An electron outside a charged metal sphere

The sphere has radius a = 60 and charge 1, and the electron has ℓ = 1. At height z, with the centrifugal term included, v = 0.25/z − 0.25/(z + 120) − 31/(z + 60)² + 1/(z + 60). In atomic units H = −½ d²/dz² + V on the continuum z > 0, with a hard wall at 0 and V = −v. Enclose E, the lowest level.

Bounds are rounded outwards (lower ones down, upper ones up). Gaps and percentages come from the printed numbers.

Near 0, v ≈ 0.25/z + 43/7200, and far out v ≈ 1/(z + 60) − 1/(z + 60)² + 108000/(z + 60)⁴.

The positive function ψ = z (z + 0.45)^(−0.000117) exp(−0.24974z) has
  Hψ/ψ = V − 0.0311850338 + 0.25/z − 0.00028921958/(z + 0.45) − 0.0000585068445/(z + 0.45)².
Interval arithmetic shows that this exceeds −0.0383 everywhere, so by Barta's theorem E does too.
Some values, each from the unrounded v:
z | z·v | V | Hψ/ψ
0.2 | 0.251 | −1.26 | −0.0377
0.6 | 0.254 | −0.423 | −0.0375
2 | 0.262 | −0.131 | −0.0373
3 | 0.268 | −0.0894 | −0.0373
4 | 0.274 | −0.0685 | −0.0373
6 | 0.286 | −0.0477 | −0.0373
9 | 0.304 | −0.0338 | −0.0373
20 | 0.367 | −0.0184 | −0.0371
30 | 0.419 | −0.0140 | −0.0368

Temple's E ≥ ⟨H⟩ − variance/(ρ − ⟨H⟩) needs a floor ρ under all but one level. Counting nodes in a staircase below V gives ρ = −0.0139. The trial φ = z exp(−0.25z) has Hφ = z (−0.03125)exp(−0.25z) + (V + 0.25/z)φ, so ⟨H⟩ ≈ 0.03125 − 0.06853 = −0.03728, the first term being kinetic, with variance 5.84e-10. Subtracting 5.84e-10/0.0234 gives E ≥ −0.03729.

Lehmann's and Ritz's bounds from z (1 + (α − 0.25)z)exp(−αz), with a geometric sequence of α chosen afresh in each row. The moments (uncertified) are Ritz's, and the variance is that of the mixture with the highest Temple bound. Gaps are relative to the binding at the best upper bound.
functions | first α | ratio | ⟨z⟩ | ⟨v⟩ | variance | lower | upper | gap/binding | seconds, given the α
1 | 0.25 | – | 6.00 | 0.0685 | 5.8e-10 | −0.037283845 | −0.037283819 | 7.0e-7 | 0.01

So −0.037283845 ≤ E ≤ −0.037283819. Relative to the binding energy, the earlier lower bound falls short of the best upper one by 2.7% (Barta). The state is bound by about 1010 meV, 0.32 nm above the wall on average.

Some low levels:
level | lower | upper
1 | −0.037284 | −0.037283
2 | −0.013569 | −0.013568
3 | −0.008520 | −0.008519
4 | −0.006239 | −0.006238